First stop band for sound in a laminate of four layers

Longitudinal waves cross an infinite laminate of period 1, obeying −(p u′)′ = λ w u with λ = (2πν)². Its layers have thicknesses d = 0.4, 0.3, 0.2 and 0.1, moduli p = 20, 10, 2 and 4, and densities w = 8, 8, 5 and 1.5. Bound the frequencies ν₁ and ν₂ at the edges of the first gap.

Bounds are rounded outwards (lower ones down, upper ones up). Percentages come from the printed numbers, and those after “at least” are rounded down.

The edges are the two lowest antiperiodic eigenvalues λⱼ = 1/xⱼ, and by Hadamard's theorem the period's transfer matrix has (2 + tr T)/4 = Π(1 − λxⱼ). A layer with r = d/p, m = wd and φ² = λrm multiplies (u, pu′) by [[cos φ, r sin φ/φ], [−λm sin φ/φ, cos φ]]. The running product T is a power series with exact rational coefficients, shown here cut short and rounded:

through layer | r | m | T₁₁ | T₁₂ | T₂₁ | T₂₂
1 | 0.02 | 3.2 | 1 − 0.032λ + 0.00017067λ² | 0.02 − 0.00021333λ | −3.2λ + 0.034133λ² | 1 − 0.032λ + 0.00017067λ²
2 | 0.03 | 2.4 | 1 − 0.164λ + 0.0037147λ² | 0.05 − 0.0022533λ | −5.6λ + 0.25493λ² | 1 − 0.116λ + 0.0026267λ²
3 | 0.1 | 1 | 1 − 0.774λ + 0.047158λ² | 0.15 − 0.01802λ | −6.6λ + 0.7156λ² | 1 − 0.216λ + 0.01193λ²
4 | 0.025 | 0.15 | 1 − 0.940875λ + 0.066603λ² | 0.175 − 0.023717λ | −6.75λ + 0.84417λ² | 1 − 0.240375λ + 0.015053λ²

The full, unrounded product has
(2 + tr T)/4 ≈ 1 − 0.2953125 λ + 0.0204139 λ² − 0.000557420 λ³ + 8.11886×10⁻⁶ λ⁴ − 7.33818×10⁻⁸ λ⁵ + …

The xⱼ are the Green's operator's eigenvalues, all positive, and Newton's identities give its traces sₙ = Σ xⱼⁿ:
s₁ = Σr Σm/4 = 0.175×6.75/4 = 0.2953125
s₂ ≈ 0.2953125 s₁ − 0.0204139 × 2 ≈ 0.0463817
s₃ ≈ 0.2953125 s₂ − 0.0204139 s₁ + 0.000557420 × 3 ≈ 0.00934088
s₄ ≈ 0.2953125 s₃ − 0.0204139 s₂ + 0.000557420 s₁ − 8.11886×10⁻⁶ × 4 ≈ 0.00194378
s₅ ≈ 0.2953125 s₄ − 0.0204139 s₃ + 0.000557420 s₂ − 8.11886×10⁻⁶ s₁ + 7.33818×10⁻⁸ × 5 ≈ 0.000407162

Since x₁ ≤ s₁, ν₁ ≥ 0.292 (Lyapunov, Krein). The ratio sₙ/sₙ₋₁ bounds x₁ from below, being a weighted mean of the xⱼ. Likewise the roots of (s₃ − xs₂)(s₅ − xs₄) = (s₄ − xs₃)² are Ritz values, and bound x₁ and x₂ from below. From these s₂ to s₅, x² − 0.25079x + 0.0085994 ≈ 0, so x₁ ≥ 0.20980 and x₂ ≥ 0.0409. Each leaves less of s₅ for the other: x₁⁵ + x₂⁵ ≤ s₅, with x₂ ≤ x₁, gives x₁ ≤ 0.20986 and x₂ ≤ 0.0587. The exact traces confirm all four. Without rounding, in terms of ν = 1/(2π√x), and ending at other traces, against a true gap of about 0.3943 (uncertified, from the roots of 2 + tr T):

last trace | ν₁ | ν₂ | share of the gap proved
1 | ≥ 0.292 | ≥ 0.414 | none
2 | [0.342, 0.402] | ≥ 0.414 | 3.04%
3 | [0.3468, 0.3547] | ≥ 0.490 | 34.3%
4 | [0.34733, 0.34818] | [0.569, 1.052] | 56.0%
5 | [0.347420, 0.347465] | [0.663, 0.787] | 80.0%
6 | [0.3474280, 0.3474302] | [0.715, 0.751] | 93.2%
7 | [0.3474284, 0.3474286] | [0.7348, 0.7438] | 98.2%
8 | [0.3474284, 0.3474285] | [0.7400, 0.7423] | 99.6%
9 | [0.3474284, 0.3474285] | [0.74135, 0.74189] | 99.9%

Nine traces take 19 ms and forbid 0.3474285 < ν < 0.74135, a band 72% as wide as its central frequency. By their upper bounds, the two edges supply at least 71% and 15% of s₁, and 98% and 1.0% of s₃. The travel time is Σ√(rm) ≈ 0.2530 + 0.2683 + 0.3162 + 0.06124, so Bragg's condition gives ν ≈ 0.556, inside the gap.